The best order of 8 unequal ions on a ring

8 classical particles move on a circle of radius 1: 3 of kind A (charge q = 1), 1 of kind B (charge q = 2), 2 of kind C (charge q = 4), 1 of kind D (charge q = 6) and 1 of kind E (charge q = 9). A pair at chord distance r adds qq′/r. Find the order in the ground state, and enclose its energy E₀.

Bounds, including the cost of other orders, are rounded outwards (lower ones down, upper ones up), and the closest rival's energy down and its slack up. Percentages come from the printed bounds.

Clusters first. Each pair is best off diametrically opposite, which gives AA 3 × 0.5, AB 3 × 1, AC 6 × 2, AD 3 × 3, AE 3 × 4.5, BC 2 × 4, BD 1 × 6, BE 1 × 9, CC 1 × 8, CD 2 × 12, CE 2 × 18, DE 1 × 27. So E₀ ≥ 157. The sum of a triple's three such pair energies has the minimum (certified as below) AAA 1.732 (×1), AAB 2.859 (×3), AAC 5.032 (×6), AAD 7.158 (×3), AAE 10.305 (×3), ABC 7.859 (×6), ABD 11.073 (×3), ABE 15.824 (×3), ACC 13.321 (×3), ACD 18.665 (×6), ACE 26.573 (×6), ADE 37.140 (×3), BCC 18.276 (×1), BCD 24.912 (×2), BCE 34.671 (×2), BDE 46.755 (×1), CCD 36.823 (×1), CCE 50.162 (×1), CDE 65.133 (×2). Each pair lies in 6 triples, and dividing the total by 6 gives E₀ ≥ 174.16. The 70 clusters of 4, divided by 15, give 188.04. The 56 clusters of 5, divided by 20, give 200.16.

In a fixed cyclic order a pair's angle θ stays between 0 and 2π, and with r = 2 sin(θ/2) its energy has a second derivative of at least (1/8)qq′. Under shifts δ with Σqδ = 0, the pairs' Taylor terms ½ × (1/8)qq′(δ − δ′)² add up to (7/4)Σqδ², as Σq = 28. So trial angles with net torques G (per radian) bound their whole order by E ≥ E_trial − Σ (1/7)G²/q. Take ACADBCAE at 0, 38.3, 75.5, 119.3, 170.5, 214.4, 252.6, 306.3 degrees. For each later particle, a row gives the distance, the pair energy and the torque on that particle, each calculated from the angles.
A₁ | 0.656, 6.096773, 8.7784 | 1.224, 0.816704, 0.5274 | 1.726, 3.476427, 1.0178 | 1.993, 1.003446, 0.0417 | 1.911, 2.093631, −0.324 | 1.612, 0.620403, −0.2279 | 0.903, 9.963328, −9.8407
C₂ | 0.638, 6.270392, 9.316 | 1.299, 18.477229, 10.817 | 1.829, 4.375152, 0.9694 | 1.999, 8.004635, 0.1363 | 1.911, 2.093066, −0.323 | 1.439, 25.022945, −12.0822
A₃ | 0.746, 8.043159, 10.004 | 1.475, 1.356342, 0.6214 | 1.873, 2.135916, 0.4004 | 1.999, 0.50016, 0.0063 | 1.807, 4.981539, −1.1827
D₄ | 0.864, 13.886133, 14.4913 | 1.476, 16.263102, 7.4381 | 1.836, 3.267615, 0.7053 | 1.996, 27.050455, −0.8272
B₅ | 0.748, 10.700986, 13.2763 | 1.313, 1.522725, 0.8743 | 1.853, 9.713677, 1.9722
C₆ | 0.654, 6.112135, 8.8254 | 1.437, 25.044059, 12.1135
A₇ | 0.903, 9.963328, 9.8407
particle | G | slack
A₁ | 0.0273 | 0.00011
C₂ | −0.0551 | 0.00011
A₃ | −0.006 | 5.1×10⁻⁶
D₄ | 0.0313 | 2.3×10⁻⁵
B₅ | 0.001 | 7.1×10⁻⁸
C₆ | −0.0118 | 5.0×10⁻⁶
A₇ | 0.0197 | 5.5×10⁻⁵
E₈ | −0.0064 | 6.5×10⁻⁷
The rows' pair energies sum to 24.070712 + 64.243419 + 17.017116 + 60.467305 + 21.937388 + 31.156194 + 9.963328. The minimum for ACADBCAE is therefore in [228.85515, 228.85547].

trial for ACADBCAE | lower | upper | gap/E₀
equal spacing | 208 | 231 | 10%
equilibrium rounded to 5° | 226.8 | 229.1 | 1.0%
equilibrium rounded to 1° | 228.772 | 228.862 | 0.039%
equilibrium rounded to 0.1° | 228.85515 | 228.85547 | 0.00014%
Measured from the final upper bound, the cluster bounds leave 31%, 24%, 18% and 13%.

The closest rival, ACADACBE, taken at 0, 38.3, 75.5, 119.3, 163, 200, 244.6, 306.3, has the torques 0.032, −0.037, 0.002, −0.04, −0.034, 0.115, −0.013, −0.025, so it can't go below its energy less its slack, 228.8855 − 0.0009 = 228.8846. Certifying all 210 orders (up to rotation and reflection) at their equilibria, in interval arithmetic, took 0.96 s. The table has the lowest 14 and the highest two.
rank | order | spacings, each to the nearest degree | E, at least
1 | ACADBCAE | 38, 37, 44, 51, 44, 38, 54, 54 | 228.85543
2 | ACADACBE | 38, 37, 44, 44, 37, 45, 62, 54 | 228.8854
3 | ABDACCAE | 29, 51, 44, 37, 54, 38, 54, 53 | 228.9177
4 | ABEACCAD | 29, 61, 54, 38, 54, 37, 44, 43 | 228.977
5 | AADBCCAE | 23, 43, 51, 44, 54, 38, 54, 52 | 228.984
6 | ABCDACAE | 29, 43, 63, 44, 37, 38, 54, 52 | 229.001
7 | AADACCBE | 23, 43, 44, 37, 54, 45, 62, 52 | 229.008
8 | ACBCADAE | 38, 43, 43, 37, 44, 46, 55, 54 | 229.034
9 | ACACADBE | 38, 36, 36, 37, 44, 53, 63, 54 | 229.044
10 | ABCADCAE | 28, 43, 37, 44, 63, 39, 54, 52 | 229.044
11 | ABDCACAE | 29, 51, 63, 36, 36, 38, 54, 53 | 229.047
12 | ABCCADAE | 28, 43, 54, 37, 44, 46, 55, 52 | 229.059
13 | ACACBDAE | 38, 36, 36, 43, 51, 46, 55, 54 | 229.066
14 | AACDBCAE | 22, 36, 63, 51, 44, 38, 54, 52 | 229.087
209 | AAABCDEC | 20, 19, 25, 42, 63, 85, 73, 34 | 231.17
210 | AAABCEDC | 20, 19, 25, 42, 73, 85, 62, 34 | 231.19
The first equilibrium's energy is at most 228.85544. So 228.85543 ≤ E₀ ≤ 228.85544, and the ground state is ACADBCAE. Any inequivalent order costs at least 0.029 more, about 0.013% of E₀.